What an optimal T2′ certificate looks like

Example 1: trans-diazene, in 6-31G*

trans-diazene (H₂N₂, SMILES [H]/N=N/[H], with its heavy atoms numbered from the left). Its nuclei are fixed at these points, in Å:
H1 −0.637 −1.214 0
N2 0.188 −0.588 0
N3 −0.188 0.588 0
H4 0.637 1.214 0
We keep 12 electrons in 30 localized RHF/6-31G* orbitals, and freeze 4 core electrons. Filled in Hartree–Fock: 1 = σ(H1–N2), 2 = sp(N2), 3 = σ(N2–N3), 4 = πz(N2–N3), 5 = sp(N3), 6 = σ(N3–H4). Empty: 7 = σ*(H1–N2), 8 = σ*(N2–N3), 9 = πz*(N2–N3), 10 = σ*(N3–H4). Outer (empty, and beyond the valence shells): 11 = s on H1; 12–20 = s, px, py, pz, dxy, dyz, dz², dxz, dx²−y² on N2; 21–29 = s, px, py, pz, dxy, dyz, dz², dxz, dx²−y² on N3; 30 = s on H4.

H is the Hamiltonian in these orbitals, defined by its integrals rounded to doubles, and E₀ is its lowest singlet energy, in this finite basis and not the continuum. Energies are in millihartree, measured from the Hartree–Fock energy, rounded to −109.99159 hartree. Hartree–Fock means the solution that our iterations reach, which need not be the lowest. Bounds are proved, rounding errors included, and other numbers are only computed. The bounds are rounded outwards, and the windows between them come from the printed numbers. A solve can stop short of its optimum, usually by under 0.1 millihartree, so two solves of the same program can differ slightly.

A lower bound L comes from a semidefinite program that writes H − L as a sum of squares, plus terms that vanish at this electron number and spin. The P, Q and G conditions supply the squares O†O in which O is a sum of terms a_p a_q (P), of terms a†_p a†_q (Q), or of terms a†_p a_q and a constant (G). The T2′ condition supplies (C + u)†(C + u) + (C + v)(C + v)†, whose three-body parts cancel. Here C is a sum of cubic terms a†_p a_q a_r, and u and v are sums of single annihilators. We use the doublet part of T2′, in which C has spin ½ and is a sum of terms E_pq a_r, where E_pq = a†_p↑ a_q↑ + a†_p↓ a_q↓. The dual program minimizes the energy over one- and two-electron density matrices that give the vanishing terms a zero mean and no allowed square a negative one. No real state need have these relaxed density matrices. A square's mean is a quadratic form in its coefficients, so each condition says that this form's matrix has no negative eigenvalue. To write it, we normal-order the terms with respect to Hartree–Fock, and count distinct products of spin-orbital operators as orthonormal.

An upper bound comes from a trial state, for which we try two or more choices of orbitals and starting point, suggested by a rough solve with T2′, and keep the most promising. Apart from the bound, we compute the state's second-order perturbation correction, from a random sample of its terms if there are too many to sum. After the rough solve, each solve starts near the trial state's density matrices or from an earlier solution, so a relaxed value that hardly affects the lower bound can stay too close to the trial state's.

A selected-CI trial state of about 1 million determinants in localized orbitals gives E₀ ≤ −342.5, and second-order perturbation theory would lower its energy by 3.5. P, Q and G give E₀ ≥ −442.9, so the window between the bounds is 100.4 wide. Adding T2′ gives E₀ ≥ −349.2, a window of 6.7.

Where the energy is. The pair energy of two occupied orbitals is the mean of the terms of H that move an electron from each into the empty orbitals.
pair (a selection) | in the trial state | relaxed, with P, Q and G | relaxed, with T2′ too
1,4: σ(H1–N2), πz(N2–N3) | −15.0 | −19.1 | −15.6
3,3: σ(N2–N3), σ(N2–N3) | −18.4 | −29.0 | −18.9
3,4: σ(N2–N3), πz(N2–N3) | −33.0 | −40.8 | −33.7
4,4: πz(N2–N3), πz(N2–N3) | −35.2 | −41.0 | −35.6
4,5: πz(N2–N3), sp(N3) | −18.8 | −22.3 | −19.4
5,5: sp(N3), sp(N3) | −23.0 | −32.4 | −23.6
6,6: σ(N3–H4), σ(N3–H4) | −24.4 | −33.2 | −24.9

Where the slack is. The certificate isn't unique, since a conserved quantity such as N̂ times an annihilator can be moved between C and u and v. We move all of those out of C, which makes its coefficients traceless. A block's weight is the sum of its squared coefficients, its rank counts its orthogonal squares that weigh over 1 millihartree, and its slack is the mean of its squares in the trial state. The slacks add up to the window, apart from rounding. A spin multiplet of squares counts once in the rank, and in full in the weight. With T2′, the ranks can depend on how many squares our solver starts with, and need not be what the optimum requires. With P, Q and G alone:
block | rank | weight | slack
singlet P | 303 | 39000 | 17.06
triplet P | 238 | 72000 | 13.63
singlet Q | 14 | 1300 | 4.72
triplet Q | 1 | 170 | 1.13
singlet G | 149 | 51000 | 45.92
triplet G | 90 | 24000 | 17.85
With T2′:
block | rank | weight | slack
singlet P | 109 | 8200 | 0.09
triplet P | 67 | 5900 | 0.01
singlet Q | 1 | 58 | 0.02
triplet Q | 0 | under 1 | 0.00
singlet G | 15 | 4100 | 0.93
triplet G | 3 | 19 | 0.00
T2′ | 34 | 72000 | 5.52

Dressed annihilators. The Hartree–Fock state is annihilated by a_s if s is empty and by a†_s if s is filled. So call a_s the leading term of s, in u if s is empty and in v if it is filled. Let Z be the Gram matrix of the T2′ squares' coefficients, shared equally between the two spins, and let W be its block on the leading terms. Column s of Z W⁻¹ defines a square τ_s with the coefficient 1 on the leading term of s and 0 on the other leading terms. Here W is nearly singular, so in forming the τ_s we don't count the leading term of 9. With no repulsion, W could be f − μ on the empty orbitals and μ − f on the filled ones, for the Fock matrix f and a Fermi level μ. The table compares them, for the valence orbitals and one outer orbital of each type. It then gives, in thousandths, the trial state's mean of the leading term's square alone (n_s or 1 − n_s, for one spin), its mean of τ_s, and the mean of τ_s at the relaxed density matrices of P, Q and G, where a negative value is a violation. We start the solver with each W_ss near |f_ss − μ|. We stop it once the bound has settled, so a W_ss that hardly affects the bound can still be well off its optimal value.
orbital (a selection) | f_ss | W_ss | leading term alone | τ_s | τ_s, relaxed
1 σ(H1–N2) | −831 | 516 | 17.1 | 0.38 | −5.3
2 sp(N2) | −606 | 266 | 17.9 | 0.74 | 9.2
3 σ(N2–N3) | −1129 | 742 | 16.2 | 0.38 | −10.2
4 πz(N2–N3) | −516 | 255 | 51.0 | 0.81 | −18.7
5 sp(N3) | −606 | 266 | 17.9 | 0.74 | 9.2
6 σ(N3–H4) | −831 | 516 | 17.1 | 0.38 | −5.3
7 σ*(H1–N2) | 552 | 378 | 13.7 | 0.23 | −2.8
8 σ*(N2–N3) | 825 | 570 | 15.2 | 0.26 | −6.5
9 πz*(N2–N3) | 198 | 23 | 48.7 | – | –
10 σ*(N3–H4) | 552 | 378 | 13.7 | 0.23 | −2.8
11 outer s(H1) | 976 | 804 | 1.0 | 0.05 | 0.1
12 outer s(N2) | 1481 | 1275 | 2.9 | 0.06 | −0.3
13 outer px(N2) | 1065 | 898 | 4.4 | 0.09 | −0.4
16 outer dxy(N2) | 2519 | 2235 | 2.0 | 0.06 | −1.1

Off the diagonal:
orbitals (a selection) | f_st | W_st
3,6 (occupied) | −178 | 156
1,2 (occupied) | −161 | 143
2,3 (occupied) | −148 | 132
2,5 (occupied) | 83 | −72
17,26 (empty) | 466 | 431
10,30 (empty) | 403 | 327
16,29 (empty) | −349 | −331
12,18 (empty) | −346 | −325

Double excitations. If the state has the amplitude t on the excitation i↑ j↓ → a↑ b↓, then to first order τ_a needs the term −t E_bj a_i and τ_i the term t E_jb a_a, in order to vanish on it. First-order perturbation theory with the diagonal of f gives t = −(ai|bj)/Δ, where Δ = f_aa + f_bb − f_ii − f_jj. The trial state's counterpart is ⟨a†_a↑ a†_b↓ a_j↓ a_i↑⟩.
i,j → a,b (a selection) | (ai|bj) | Δ | first-order t | trial state | coefficient in τ_a | in τ_i
1,1 → 7,7: σ(H1–N2), σ(H1–N2) → σ*(H1–N2), σ*(H1–N2) | 172 | 2766 | −0.062 | −0.082 | 0.078 | −0.071
1,2 → 7,7: σ(H1–N2), sp(N2) → σ*(H1–N2), σ*(H1–N2) | −13 | 2541 | 0.005 | 0.016 | −0.018 | 0.012
1,2 → 7,12: σ(H1–N2), sp(N2) → σ*(H1–N2), outer s(N2) | 46 | 3470 | −0.013 | −0.014 | 0.014 | −0.011
2,2 → 8,8: sp(N2), sp(N2) → σ*(N2–N3), σ*(N2–N3) | 39 | 2862 | −0.014 | −0.019 | 0.022 | −0.024
2,2 → 12,12: sp(N2), sp(N2) → outer s(N2), outer s(N2) | 66 | 4174 | −0.016 | −0.020 | 0.021 | −0.010
2,2 → 20,20: sp(N2), sp(N2) → outer dx²−y²(N2), outer dx²−y²(N2) | 80 | 6052 | −0.013 | −0.016 | 0.016 | −0.013
2,4 → 9,18: sp(N2), πz(N2–N3) → πz*(N2–N3), outer dz²(N2) | 41 | 3589 | −0.011 | −0.015 | – | −0.010
3,3 → 8,8: σ(N2–N3), σ(N2–N3) → σ*(N2–N3), σ*(N2–N3) | 182 | 3908 | −0.047 | −0.053 | 0.055 | −0.051
3,4 → 8,9: σ(N2–N3), πz(N2–N3) → σ*(N2–N3), πz*(N2–N3) | 136 | 2668 | −0.051 | −0.050 | 0.058 | −0.053
3,6 → 8,10: σ(N2–N3), σ(N3–H4) → σ*(N2–N3), σ*(N3–H4) | −54 | 3337 | 0.016 | 0.016 | −0.017 | 0.015
4,2 → 9,13: πz(N2–N3), sp(N2) → πz*(N2–N3), outer px(N2) | −43 | 2385 | 0.018 | 0.018 | – | 0.019
4,3 → 8,9: πz(N2–N3), σ(N2–N3) → σ*(N2–N3), πz*(N2–N3) | 27 | 2668 | −0.010 | −0.019 | 0.016 | −0.019
4,4 → 8,8: πz(N2–N3), πz(N2–N3) → σ*(N2–N3), σ*(N2–N3) | 31 | 2682 | −0.012 | −0.015 | 0.019 | −0.011
4,4 → 9,9: πz(N2–N3), πz(N2–N3) → πz*(N2–N3), πz*(N2–N3) | 171 | 1428 | −0.120 | −0.166 | – | −0.172
4,6 → 9,10: πz(N2–N3), σ(N3–H4) → πz*(N2–N3), σ*(N3–H4) | −53 | 2097 | 0.025 | 0.023 | – | 0.025
5,5 → 9,9: sp(N3), sp(N3) → πz*(N2–N3), πz*(N2–N3) | 49 | 1608 | −0.030 | −0.042 | – | −0.072
5,5 → 10,10: sp(N3), sp(N3) → σ*(N3–H4), σ*(N3–H4) | 36 | 2316 | −0.016 | −0.022 | 0.023 | −0.026
5,5 → 21,22: sp(N3), sp(N3) → outer s(N3), outer px(N3) | −65 | 3758 | 0.017 | 0.023 | −0.025 | 0.010
5,5 → 22,22: sp(N3), sp(N3) → outer px(N3), outer px(N3) | 78 | 3342 | −0.023 | −0.030 | 0.031 | −0.018
6,4 → 9,10: σ(N3–H4), πz(N2–N3) → πz*(N2–N3), σ*(N3–H4) | −14 | 2097 | 0.007 | 0.015 | – | 0.011
6,4 → 10,24: σ(N3–H4), πz(N2–N3) → σ*(N3–H4), outer pz(N3) | −51 | 2854 | 0.018 | 0.017 | −0.019 | 0.015
6,6 → 30,30: σ(N3–H4), σ(N3–H4) → outer s(H4), outer s(H4) | 67 | 3614 | −0.019 | −0.020 | 0.020 | −0.015

Other terms. These are the largest coefficients of E_pq a_r in some of the τ_s. Before each we give the integral (sr|pq), to which its product with a†_s contributes.

τ_5, led by sp(N3):
p,q,r | (sr|pq) | coefficient
22,22,5: outer px(N3), outer px(N3), sp(N3) | 529 | −0.18
5,5,5: sp(N3), sp(N3), sp(N3) | 780 | −0.17
23,23,5: outer py(N3), outer py(N3), sp(N3) | 469 | −0.14
21,22,5: outer s(N3), outer px(N3), sp(N3) | −116 | 0.13
8,25,5: σ*(N2–N3), outer dxy(N3), sp(N3) | −59 | 0.12
22,21,5: outer px(N3), outer s(N3), sp(N3) | −116 | 0.12
9,28,5: πz*(N2–N3), outer dxz(N3), sp(N3) | 74 | −0.12
11,11,1: outer s(H1), outer s(H1), σ(H1–N2) | −16 | 0.11

τ_7, led by σ*(H1–N2):
p,q,r | (sr|pq) | coefficient
7,1,1: σ*(H1–N2), σ(H1–N2), σ(H1–N2) | 172 | 0.08
11,11,2: outer s(H1), outer s(H1), sp(N2) | −38 | −0.07
1,1,7: σ(H1–N2), σ(H1–N2), σ*(H1–N2) | 678 | 0.07
11,11,1: outer s(H1), outer s(H1), σ(H1–N2) | 100 | 0.07
7,1,7: σ*(H1–N2), σ(H1–N2), σ*(H1–N2) | −15 | 0.06
1,1,2: σ(H1–N2), σ(H1–N2), sp(N2) | −44 | −0.06
16,7,7: outer dxy(N2), σ*(H1–N2), σ*(H1–N2) | −51 | −0.05
7,7,2: σ*(H1–N2), σ*(H1–N2), sp(N2) | −34 | −0.05

τ_8, led by σ*(N2–N3):
p,q,r | (sr|pq) | coefficient
9,4,3: πz*(N2–N3), πz(N2–N3), σ(N2–N3) | 136 | 0.06
8,3,3: σ*(N2–N3), σ(N2–N3), σ(N2–N3) | 182 | 0.06
2,2,3: sp(N2), sp(N2), σ(N2–N3) | 127 | 0.05
5,5,3: sp(N3), sp(N3), σ(N2–N3) | −127 | −0.05
1,1,3: σ(H1–N2), σ(H1–N2), σ(N2–N3) | 106 | 0.04
6,6,3: σ(N3–H4), σ(N3–H4), σ(N2–N3) | −106 | −0.04
6,6,5: σ(N3–H4), σ(N3–H4), sp(N3) | 39 | 0.04
1,1,2: σ(H1–N2), σ(H1–N2), sp(N2) | −39 | −0.04

How the squares rebuild H. The term a†_s↑ a†_p↓ a_q↓ a_r↑ has the coefficient (sr|pq) in H. The T2′ squares supply it through products of a cubic term with a single operator from u or v, which can carry any of the four indices, and through products of two cubic terms. Up to rounding, the parts in each row add up to the integral.
integral (a selection) | value | single s | single r | single p | single q | two cubic terms | P | Q and G
(1,7|1,7) | 172 | 34 | 35 | 34 | 35 | 1 | 13 | 19
(1,11|7,11) | 72 | 13 | 16 | −1 | 25 | −1 | 17 | 1
(3,4|3,4) | 68 | 20 | 7 | 20 | 7 | 6 | 1 | 8
(3,4|8,9) | 48 | 14 | 14 | 10 | 1 | 5 | 0 | 2
(3,8|3,8) | 182 | 36 | 36 | 36 | 36 | 8 | 2 | 27
(4,5|28,5) | −43 | 0 | −4 | −32 | −4 | −1 | 0 | −2
(4,9|15,9) | −75 | −17 | 0 | −21 | −1 | −20 | 0 | −17
(10,30|10,30) | 97 | −2 | −1 | −2 | −1 | −5 | 108 | 0
(12,15|12,15) | 86 | 4 | 4 | 4 | 4 | 14 | 51 | 5

Example 2: trans-diazene with its N2–N3 bond stretched to 1.40 Å, in cc-pVDZ

The definitions and methods carry over from above, with every symbol now referring to this example.

trans-diazene (H₂N₂, SMILES [H]/N=N/[H], with its heavy atoms numbered from the left), with its N2–N3 bond stretched from 1.23 to 1.40 Å. Its nuclei are fixed at these points, in Å:
H1 −0.611 −1.293 0
N2 0.213 −0.667 0
N3 −0.213 0.667 0
H4 0.611 1.293 0
We keep 12 electrons in 36 localized RHF/cc-pVDZ orbitals, and freeze 4 core electrons. Filled in Hartree–Fock: 1 = σ(H1–N2), 2 = sp(N2), 3 = σ(N2–N3), 4 = πz(N2–N3), 5 = sp(N3), 6 = σ(N3–H4). Empty: 7 = σ*(H1–N2), 8 = σ*(N2–N3), 9 = πz*(N2–N3), 10 = σ*(N3–H4). Outer (empty, and beyond the valence shells): 11–14 = s, px, py, pz on H1; 15–23 = s, px, py, pz, dxy, dyz, dz², dxz, dx²−y² on N2; 24–32 = s, px, py, pz, dxy, dyz, dz², dxz, dx²−y² on N3; 33–36 = s, px, py, pz on H4.

Energies are in millihartree, measured from the Hartree–Fock energy, rounded to −109.96243 hartree.

A selected-CI trial state of about 500,000 determinants in natural orbitals gives E₀ ≤ −378.2, and second-order perturbation theory would lower its energy by 7.0. P, Q and G give E₀ ≥ −485.1, so the window between the bounds is 106.9 wide. Adding T2′ gives E₀ ≥ −389.3, a window of 11.1.

Where the energy is.
pair (a selection) | in the trial state | relaxed, with P, Q and G | relaxed, with T2′ too
1,1: σ(H1–N2), σ(H1–N2) | −26.8 | −37.1 | −28.2
1,2: σ(H1–N2), sp(N2) | −14.2 | −15.9 | −14.9
2,4: sp(N2), πz(N2–N3) | −18.0 | −21.4 | −18.8
3,3: σ(N2–N3), σ(N2–N3) | −23.4 | −34.5 | −24.2
3,4: σ(N2–N3), πz(N2–N3) | −40.6 | −48.6 | −41.7
4,4: πz(N2–N3), πz(N2–N3) | −43.9 | −49.6 | −44.4
4,6: πz(N2–N3), σ(N3–H4) | −14.8 | −19.2 | −15.5
5,5: sp(N3), sp(N3) | −22.4 | −33.1 | −24.0

Where the slack is. With P, Q and G alone:
block | rank | weight | slack
singlet P | 469 | 60000 | 18.58
triplet P | 385 | 120000 | 13.97
singlet Q | 14 | 1100 | 4.98
triplet Q | 1 | 120 | 0.87
singlet G | 184 | 65000 | 49.54
triplet G | 113 | 33000 | 18.84
With T2′:
block | rank | weight | slack
singlet P | 202 | 17000 | 0.27
triplet P | 141 | 17000 | 0.02
singlet Q | 1 | 57 | 0.03
triplet Q | 0 | under 1 | 0.00
singlet G | 22 | 5400 | 1.32
triplet G | 3 | 18 | 0.00
T2′ | 43 | 97000 | 9.42

Dressed annihilators. Here W is nearly singular, so in forming the τ_s we don't count the leading term of 9.
orbital (a selection) | f_ss | W_ss | leading term alone | τ_s | τ_s, relaxed
1 σ(H1–N2) | −851 | 482 | 17.6 | 0.60 | −5.7
2 sp(N2) | −636 | 243 | 17.9 | 1.34 | 12.6
3 σ(N2–N3) | −918 | 524 | 24.6 | 0.77 | −10.6
4 πz(N2–N3) | −456 | 178 | 77.2 | 1.57 | −22.5
5 sp(N3) | −636 | 243 | 17.9 | 1.33 | 12.6
6 σ(N3–H4) | −851 | 482 | 17.6 | 0.60 | −5.7
7 σ*(H1–N2) | 535 | 391 | 13.0 | 0.34 | −2.3
8 σ*(N2–N3) | 556 | 360 | 24.1 | 0.64 | −9.1
9 πz*(N2–N3) | 134 | 16 | 74.2 | – | –
10 σ*(N3–H4) | 535 | 391 | 13.0 | 0.34 | −2.3
11 outer s(H1) | 638 | 530 | 1.0 | 0.12 | 0.0
12 outer px(H1) | 2231 | 1975 | 0.6 | 0.04 | −0.1
15 outer s(N2) | 1564 | 1371 | 2.7 | 0.10 | −0.3
16 outer px(N2) | 1096 | 948 | 4.3 | 0.15 | −0.5
19 outer dxy(N2) | 2631 | 2353 | 2.0 | 0.09 | −1.1

Off the diagonal:
orbitals (a selection) | f_st | W_st
1,2 (occupied) | −188 | 163
2,3 (occupied) | −165 | 141
3,6 (occupied) | −161 | 135
2,5 (occupied) | 54 | −46
20,29 (empty) | 392 | 350
12,19 (empty) | −386 | −367
19,32 (empty) | −370 | −346
34,35 (empty) | 363 | 327

Double excitations.
i,j → a,b (a selection) | (ai|bj) | Δ | first-order t | trial state | coefficient in τ_a | in τ_i
1,1 → 7,7: σ(H1–N2), σ(H1–N2) → σ*(H1–N2), σ*(H1–N2) | 167 | 2772 | −0.060 | −0.077 | 0.073 | −0.070
2,1 → 7,7: sp(N2), σ(H1–N2) → σ*(H1–N2), σ*(H1–N2) | −14 | 2557 | 0.005 | 0.017 | −0.019 | 0.016
2,2 → 8,8: sp(N2), sp(N2) → σ*(N2–N3), σ*(N2–N3) | 42 | 2384 | −0.018 | −0.023 | 0.029 | −0.036
2,2 → 9,9: sp(N2), sp(N2) → πz*(N2–N3), πz*(N2–N3) | 50 | 1540 | −0.032 | −0.038 | – | −0.088
2,2 → 15,16: sp(N2), sp(N2) → outer s(N2), outer px(N2) | 67 | 3932 | −0.017 | −0.022 | 0.024 | −0.008
2,2 → 16,16: sp(N2), sp(N2) → outer px(N2), outer px(N2) | 77 | 3464 | −0.022 | −0.028 | 0.030 | −0.015
3,3 → 8,8: σ(N2–N3), σ(N2–N3) → σ*(N2–N3), σ*(N2–N3) | 189 | 2948 | −0.064 | −0.075 | 0.082 | −0.078
3,4 → 8,9: σ(N2–N3), πz(N2–N3) → σ*(N2–N3), πz*(N2–N3) | 144 | 2064 | −0.070 | −0.065 | 0.083 | −0.080
3,4 → 9,8: σ(N2–N3), πz(N2–N3) → πz*(N2–N3), σ*(N2–N3) | 24 | 2064 | −0.012 | −0.026 | – | −0.019
4,4 → 8,8: πz(N2–N3), πz(N2–N3) → σ*(N2–N3), σ*(N2–N3) | 27 | 2024 | −0.013 | −0.017 | 0.026 | −0.012
4,4 → 9,9: πz(N2–N3), πz(N2–N3) → πz*(N2–N3), πz*(N2–N3) | 178 | 1180 | −0.151 | −0.216 | – | −0.227
4,5 → 30,9: πz(N2–N3), sp(N3) → outer dz²(N3), πz*(N2–N3) | −42 | 3561 | 0.012 | 0.016 | −0.016 | 0.013
5,5 → 10,10: sp(N3), sp(N3) → σ*(N3–H4), σ*(N3–H4) | 35 | 2342 | −0.015 | −0.021 | 0.023 | −0.027
6,3 → 10,8: σ(N3–H4), σ(N2–N3) → σ*(N3–H4), σ*(N2–N3) | −56 | 2860 | 0.020 | 0.018 | −0.019 | 0.015
6,4 → 10,9: σ(N3–H4), πz(N2–N3) → σ*(N3–H4), πz*(N2–N3) | −54 | 1976 | 0.027 | 0.023 | −0.025 | 0.019
6,6 → 36,36: σ(N3–H4), σ(N3–H4) → outer pz(H4), outer pz(H4) | 76 | 5130 | −0.015 | −0.016 | 0.018 | −0.013

Other terms.

τ_4, led by πz(N2–N3):
p,q,r | (sr|pq) | coefficient
27,27,9: outer pz(N3), outer pz(N3), πz*(N2–N3) | −129 | 0.24
18,18,9: outer pz(N2), outer pz(N2), πz*(N2–N3) | 129 | −0.24
31,31,9: outer dxz(N3), outer dxz(N3), πz*(N2–N3) | −159 | 0.23
22,22,9: outer dxz(N2), outer dxz(N2), πz*(N2–N3) | 159 | −0.23
4,9,9: πz(N2–N3), πz*(N2–N3), πz*(N2–N3) | 178 | −0.23
30,30,9: outer dz²(N3), outer dz²(N3), πz*(N2–N3) | −166 | 0.23
21,21,9: outer dz²(N2), outer dz²(N2), πz*(N2–N3) | 166 | −0.23
5,5,9: sp(N3), sp(N3), πz*(N2–N3) | −166 | 0.22

τ_8, led by σ*(N2–N3):
p,q,r | (sr|pq) | coefficient
9,4,3: πz*(N2–N3), πz(N2–N3), σ(N2–N3) | 144 | 0.08
8,3,3: σ*(N2–N3), σ(N2–N3), σ(N2–N3) | 189 | 0.08
5,5,3: sp(N3), sp(N3), σ(N2–N3) | −142 | −0.08
2,2,3: sp(N2), sp(N2), σ(N2–N3) | 142 | 0.08
4,9,3: πz(N2–N3), πz*(N2–N3), σ(N2–N3) | 144 | 0.07
6,6,3: σ(N3–H4), σ(N3–H4), σ(N2–N3) | −121 | −0.07
1,1,3: σ(H1–N2), σ(H1–N2), σ(N2–N3) | 121 | 0.07
31,31,3: outer dxz(N3), outer dxz(N3), σ(N2–N3) | −128 | −0.06

τ_27, led by outer pz(N3):
p,q,r | (sr|pq) | coefficient
27,9,9: outer pz(N3), πz*(N2–N3), πz*(N2–N3) | 80 | 0.03
8,3,9: σ*(N2–N3), σ(N2–N3), πz*(N2–N3) | −74 | −0.03
27,9,4: outer pz(N3), πz*(N2–N3), πz(N2–N3) | −58 | −0.03
30,30,4: outer dz²(N3), outer dz²(N3), πz(N2–N3) | −78 | −0.03
10,6,9: σ*(N3–H4), σ(N3–H4), πz*(N2–N3) | 63 | 0.03
9,4,9: πz*(N2–N3), πz(N2–N3), πz*(N2–N3) | −79 | −0.03
27,4,9: outer pz(N3), πz(N2–N3), πz*(N2–N3) | −58 | −0.02
32,32,4: outer dx²−y²(N3), outer dx²−y²(N3), πz(N2–N3) | −79 | −0.02

How the squares rebuild H.
integral (a selection) | value | single s | single r | single p | single q | two cubic terms | P | Q and G
(2,4|2,9) | 42 | 16 | −2 | 18 | 1 | 5 | 1 | 2
(3,4|3,4) | 52 | 15 | 5 | 15 | 5 | 5 | 1 | 6
(3,4|8,9) | 39 | 12 | 10 | 8 | 1 | 5 | 0 | 2
(3,6|32,6) | 28 | 1 | 4 | 16 | 4 | 1 | 0 | 2
(3,8|3,8) | 189 | 38 | 33 | 38 | 33 | 17 | 3 | 28
(3,8|9,18) | −74 | −17 | −14 | 0 | −20 | −10 | 0 | −13
(4,5|24,27) | 46 | 12 | 14 | 12 | −1 | 6 | 0 | 3
(4,9|4,9) | 178 | 43 | 4 | 43 | 4 | 55 | 2 | 26
(4,9|18,9) | −79 | −12 | 0 | −23 | −1 | −26 | 0 | −18
(10,34|10,34) | 95 | −1 | 27 | −1 | 27 | −3 | 47 | 1
(15,18|15,18) | 88 | 7 | 4 | 7 | 4 | 14 | 44 | 7

Example 3: cis-diazene with its H1–N2–N3–H4 dihedral at 0°, in 6-31G*

The definitions and methods carry over from above, with every symbol now referring to this example.

cis-diazene (H₂N₂, SMILES [H]/N=N\[H], with its heavy atoms numbered from the left), with its H1–N2–N3–H4 dihedral at 0°. Its nuclei are fixed at these points, in Å:
H1 1.108 0.052 0.799
N2 0.602 0.028 −0.114
N3 −0.602 −0.028 −0.114
H4 −1.108 −0.052 0.799
We keep 12 electrons in 30 localized RHF/6-31G* orbitals, and freeze 4 core electrons. Filled in Hartree–Fock: 1 = σ(H1–N2), 2 = sp(N2), 3 = σ(N2–N3), 4 = π(N2–N3), 5 = sp(N3), 6 = σ(N3–H4). Empty: 7 = σ*(H1–N2), 8 = σ*(N2–N3), 9 = π*(N2–N3), 10 = σ*(N3–H4). Outer (empty, and beyond the valence shells): 11 = s on H1; 12–20 = s, px, py, pz, dxy, dyz, dz², dxz, dx²−y² on N2; 21–29 = s, px, py, pz, dxy, dyz, dz², dxz, dx²−y² on N3; 30 = s on H4.

Energies are in millihartree, measured from the Hartree–Fock energy, rounded to −109.97860 hartree.

A selected-CI trial state of about 500,000 determinants in natural orbitals gives E₀ ≤ −339.9, and second-order perturbation theory would lower its energy by 5.7. P, Q and G give E₀ ≥ −443.6, so the window between the bounds is 103.7 wide. Adding T2′ gives E₀ ≥ −348.4, a window of 8.5.

Where the energy is.
pair (a selection) | in the trial state | relaxed, with P, Q and G | relaxed, with T2′ too
1,2: σ(H1–N2), sp(N2) | −15.3 | −17.7 | −16.0
1,5: σ(H1–N2), sp(N3) | −2.1 | −2.8 | −2.2
2,3: sp(N2), σ(N2–N3) | −11.2 | −14.1 | −11.7
2,4: sp(N2), π(N2–N3) | −19.5 | −23.4 | −20.3
2,5: sp(N2), sp(N3) | −2.5 | −3.5 | −2.7
3,3: σ(N2–N3), σ(N2–N3) | −17.3 | −28.1 | −17.9
3,4: σ(N2–N3), π(N2–N3) | −31.5 | −39.8 | −32.3
3,6: σ(N2–N3), σ(N3–H4) | −9.1 | −13.0 | −9.5
4,4: π(N2–N3), π(N2–N3) | −34.1 | −39.7 | −34.6
4,6: π(N2–N3), σ(N3–H4) | −14.7 | −18.7 | −15.3
5,5: sp(N3), sp(N3) | −22.3 | −32.0 | −23.5
6,6: σ(N3–H4), σ(N3–H4) | −24.1 | −33.7 | −25.1

Where the slack is. With P, Q and G alone:
block | rank | weight | slack
singlet P | 302 | 39000 | 18.05
triplet P | 238 | 73000 | 13.68
singlet Q | 13 | 1400 | 4.90
triplet Q | 1 | 200 | 1.33
singlet G | 150 | 51000 | 47.46
triplet G | 92 | 24000 | 18.19
With T2′:
block | rank | weight | slack
singlet P | 112 | 8300 | 0.18
triplet P | 68 | 5600 | 0.01
singlet Q | 1 | 61 | 0.02
triplet Q | 0 | under 1 | 0.00
singlet G | 15 | 4100 | 1.10
triplet G | 3 | 27 | 0.00
T2′ | 34 | 72000 | 7.13

Dressed annihilators. Here W is nearly singular, so in forming the τ_s we don't count the leading term of 9.
orbital (a selection) | f_ss | W_ss | leading term alone | τ_s | τ_s, relaxed
1 σ(H1–N2) | −835 | 525 | 17.1 | 0.48 | −4.1
2 sp(N2) | −590 | 260 | 18.8 | 0.89 | 5.9
3 σ(N2–N3) | −1175 | 787 | 15.1 | 0.40 | −10.7
4 π(N2–N3) | −528 | 270 | 47.8 | 0.88 | −18.4
5 sp(N3) | −590 | 260 | 18.8 | 0.90 | 5.9
6 σ(N3–H4) | −835 | 525 | 17.1 | 0.48 | −4.0
7 σ*(H1–N2) | 547 | 371 | 15.1 | 0.33 | −3.9
8 σ*(N2–N3) | 889 | 621 | 13.7 | 0.28 | −6.1
9 π*(N2–N3) | 208 | 26 | 46.2 | – | –
10 σ*(N3–H4) | 547 | 371 | 15.1 | 0.33 | −3.9
11 outer s(H1) | 950 | 784 | 1.1 | 0.09 | 0.1
12 outer s(N2) | 1437 | 1232 | 2.6 | 0.08 | −0.3
13 outer px(N2) | 989 | 834 | 2.5 | 0.09 | −0.2
16 outer dxy(N2) | 2298 | 1998 | 1.9 | 0.06 | −1.0

Off the diagonal:
orbitals (a selection) | f_st | W_st
5,6 (occupied) | −165 | 146
1,3 (occupied) | −163 | 143
2,3 (occupied) | −146 | 129
1,5 (occupied) | 74 | −62
16,25 (empty) | 530 | 491
19,28 (empty) | 479 | 449
10,30 (empty) | 391 | 316
13,20 (empty) | −321 | −304

Double excitations.
i,j → a,b (a selection) | (ai|bj) | Δ | first-order t | trial state | coefficient in τ_a | in τ_i
1,1 → 7,7: σ(H1–N2), σ(H1–N2) → σ*(H1–N2), σ*(H1–N2) | 172 | 2764 | −0.062 | −0.082 | 0.077 | −0.074
1,1 → 11,11: σ(H1–N2), σ(H1–N2) → outer s(H1), outer s(H1) | 69 | 3570 | −0.019 | −0.019 | 0.022 | −0.016
2,2 → 12,12: sp(N2), sp(N2) → outer s(N2), outer s(N2) | 61 | 4054 | −0.015 | −0.018 | 0.019 | −0.009
2,2 → 12,15: sp(N2), sp(N2) → outer s(N2), outer pz(N2) | −55 | 3743 | 0.015 | 0.019 | −0.021 | 0.009
2,2 → 15,15: sp(N2), sp(N2) → outer pz(N2), outer pz(N2) | 66 | 3432 | −0.019 | −0.024 | 0.026 | −0.014
2,4 → 10,9: sp(N2), π(N2–N3) → σ*(N3–H4), π*(N2–N3) | 28 | 1873 | −0.015 | −0.017 | 0.021 | −0.022
3,3 → 8,8: σ(N2–N3), σ(N2–N3) → σ*(N2–N3), σ*(N2–N3) | 179 | 4128 | −0.043 | −0.049 | 0.051 | −0.047
3,4 → 8,9: σ(N2–N3), π(N2–N3) → σ*(N2–N3), π*(N2–N3) | 134 | 2800 | −0.048 | −0.047 | 0.054 | −0.049
4,1 → 9,7: π(N2–N3), σ(H1–N2) → π*(N2–N3), σ*(H1–N2) | −51 | 2118 | 0.024 | 0.021 | – | 0.023
4,3 → 8,9: π(N2–N3), σ(N2–N3) → σ*(N2–N3), π*(N2–N3) | 29 | 2800 | −0.010 | −0.019 | 0.016 | −0.018
4,4 → 9,9: π(N2–N3), π(N2–N3) → π*(N2–N3), π*(N2–N3) | 171 | 1472 | −0.116 | −0.158 | – | −0.165
5,2 → 9,9: sp(N3), sp(N2) → π*(N2–N3), π*(N2–N3) | −10 | 1596 | 0.006 | 0.022 | – | 0.028
5,5 → 9,9: sp(N3), sp(N3) → π*(N2–N3), π*(N2–N3) | 48 | 1596 | −0.030 | −0.041 | – | −0.070
5,5 → 10,10: sp(N3), sp(N3) → σ*(N3–H4), σ*(N3–H4) | 34 | 2274 | −0.015 | −0.021 | 0.023 | −0.025
6,6 → 30,30: σ(N3–H4), σ(N3–H4) → outer s(H4), outer s(H4) | 69 | 3570 | −0.019 | −0.019 | 0.022 | −0.016

Other terms.

τ_2, led by sp(N2):
p,q,r | (sr|pq) | coefficient
2,2,2: sp(N2), sp(N2), sp(N2) | 776 | −0.17
15,15,2: outer pz(N2), outer pz(N2), sp(N2) | 519 | −0.17
13,13,2: outer px(N2), outer px(N2), sp(N2) | 476 | −0.15
30,30,6: outer s(H4), outer s(H4), σ(N3–H4) | 13 | −0.13
12,15,2: outer s(N2), outer pz(N2), sp(N2) | −97 | 0.12
15,12,2: outer pz(N2), outer s(N2), sp(N2) | −97 | 0.11
19,19,2: outer dxz(N2), outer dxz(N2), sp(N2) | 657 | −0.10
11,11,1: outer s(H1), outer s(H1), σ(H1–N2) | 3 | 0.10

τ_4, led by π(N2–N3):
p,q,r | (sr|pq) | coefficient
23,23,9: outer py(N3), outer py(N3), π*(N2–N3) | −116 | 0.17
14,14,9: outer py(N2), outer py(N2), π*(N2–N3) | 116 | −0.17
17,17,9: outer dyz(N2), outer dyz(N2), π*(N2–N3) | 144 | −0.17
26,26,9: outer dyz(N3), outer dyz(N3), π*(N2–N3) | −144 | 0.17
4,9,9: π(N2–N3), π*(N2–N3), π*(N2–N3) | 171 | −0.17
2,2,9: sp(N2), sp(N2), π*(N2–N3) | 152 | −0.16
5,5,9: sp(N3), sp(N3), π*(N2–N3) | −152 | 0.16
18,18,9: outer dz²(N2), outer dz²(N2), π*(N2–N3) | 124 | −0.14

How the squares rebuild H.
integral (a selection) | value | single s | single r | single p | single q | two cubic terms | P | Q and G
(2,4|2,17) | −38 | −4 | 0 | −3 | −28 | −1 | 0 | −2
(2,4|12,14) | 39 | 17 | 9 | 1 | 3 | 7 | 1 | 2
(3,4|3,4) | 72 | 21 | 7 | 21 | 7 | 6 | 1 | 8
(3,4|20,4) | −31 | −5 | −1 | −18 | 0 | −1 | 0 | −6
(3,4|21,23) | 40 | 15 | 8 | 3 | 2 | 9 | 0 | 3
(3,8|3,8) | 179 | 35 | 36 | 35 | 36 | 6 | 2 | 28
(4,9|14,9) | −74 | −17 | 0 | −21 | −1 | −18 | 0 | −17
(6,10|6,10) | 172 | 36 | 33 | 36 | 33 | 1 | 13 | 19
(6,30|10,30) | −73 | −15 | −16 | 1 | −25 | 1 | −18 | −1
(10,30|10,30) | 95 | −2 | −1 | −2 | −1 | −4 | 103 | 1
(21,23|21,23) | 84 | 2 | 3 | 2 | 3 | 14 | 54 | 4